Four polarized electrons on a sphere around a monopole

Four polarized electrons move on a continuous sphere of radius R = 2 bohr, pierced evenly by seven flux quanta (all Landau levels, no Zeeman term). In units of R and ħ²/mR², and with kinetic momenta π, H = Σ½πᵢ² + ΣV over six pairs, with V = 2/r along the chord r. E is the lowest level with L = 6.

Bounds are rounded outwards (lower ones down, upper ones up). Gaps come from the printed numbers.

Shells l = 7/2, 9/2, 11/2, 13/2, … have energies 1.75, 6.25, 11.75, 18.25, … This symmetry first occurs in the configuration (7/2)⁴, and has 1, 6, 13, 6, 8, 25, 6, … multiplets at kinetic energies 7, 11.5, 16, 17, 20.5, 21.5, 23.5, … So r ≤ 2 gives E ≥ 7 + 6 × 1 = 13.

In Legendre polynomials 1/r = ΣPₖ and r = 4/3 − (4/5)P₁ − (4/21)P₂ − (4/45)P₃ − (4/77)P₄ − … By exchange symmetry and angular momentum J, that state and the first of some other symmetries have these numbers of pairs.
pair | J | ⟨1/r⟩ = ⟨P₀⟩ + ⟨P₁⟩ + … | ⟨r⟩ | L = 6 | L = 5 | L = 8 | L = 0
(7/2)², antisymmetric | 0 | 1 − 7/9 + 7/15 − 7/33 + 7/99 + … = 8/15 | 32/17 | 1/2 | 0 | 0 | 3/2
(7/2)², antisymmetric | 2 | 1 − 17/27 + 49/225 − 1/99 − 7/297 + … ≈ 0.562176 | 1.79741 | 5/6 | 8/7 | 10/21 | 5/6
(7/2)², antisymmetric | 4 | 1 − 23/81 − 7/45 + 101/1089 + 7/891 + … ≈ 0.653032 | 1.58174 | 3/2 | 192/77 | 129/77 | 3/2
(7/2)², antisymmetric | 6 | 1 + 7/27 − 7/45 − 119/1089 − 7/297 + … ≈ 0.968784 | 1.16656 | 19/6 | 26/11 | 127/33 | 13/6
For L = 6, first order is 7 + 2 × (0.26667 + 0.46848 + 0.97955 + 3.06782), so E ≤ 16.566. Bazley's V ≥ Π(ΠV⁻¹Π)⁻¹Π, with Π projecting on this configuration, puts 1/⟨r⟩ for ⟨1/r⟩, giving 7 + 2 × (0.26563 + 0.46363 + 0.94832 + 2.71453) ≈ 15.784, but the untouched levels start at 11.5, so only that much is proved.

Projecting V + c on all products under a kinetic cut leaves the others above cut − 6c. For example 1/(V + 3.2) ≈ 0.205 − 0.0525P₁ − 0.0317P₂ − 0.0212P₃ − … Against Rayleigh–Ritz there, relative to the Coulomb shift 9.33:
cut | multiplets | c | lower | upper | gap | time
16 | 7 | 0 | 16.000 | 16.391 | 4.2% | 50 ms
21.5 | 34 | 0.8 | 16.249 | 16.345 | 1.0% | 0.18 s
28 | 113 | 1.9 | 16.294 | 16.331 | 0.40% | 0.67 s
36 | 268 | 3.2 | 16.308 | 16.326 | 0.19% | 16 s (with set-up for all rows)
At the last cut c = 0 would give 16.296. Altogether 16.308 ≤ E ≤ 16.326. In the trial state's main configurations, the projected (and trial) state has weight 0.962 (0.961) in (7/2)⁴, 0.033 (0.034) in (7/2)³(9/2) and 0.003 (0.004) in (7/2)²(9/2)², and its pairs average P₁ ≈ −0.130 (−0.131), P₂ ≈ −0.068 (−0.069) and P₃ ≈ −0.046 (−0.047).

The same method encloses those other symmetries' lowest levels.
symmetry | first in | first order | lowest level | against E
L = 5 | (7/2)⁴ | 7 + 2 × (0.64249 + 1.62834 + 2.28985) ≈ 16.121 | [15.920, 15.942] | 0.366 to 0.406 below
L = 8 | (7/2)⁴ | 7 + 2 × (0.26770 + 1.09404 + 3.72835) ≈ 17.180 | [16.820, 16.852] | 0.494 to 0.544 above
L = 0 | (7/2)⁴ | 7 + 2 × (0.80000 + 0.46848 + 0.97955 + 2.09903) ≈ 15.694 | [15.566, 15.600] | 0.708 to 0.760 below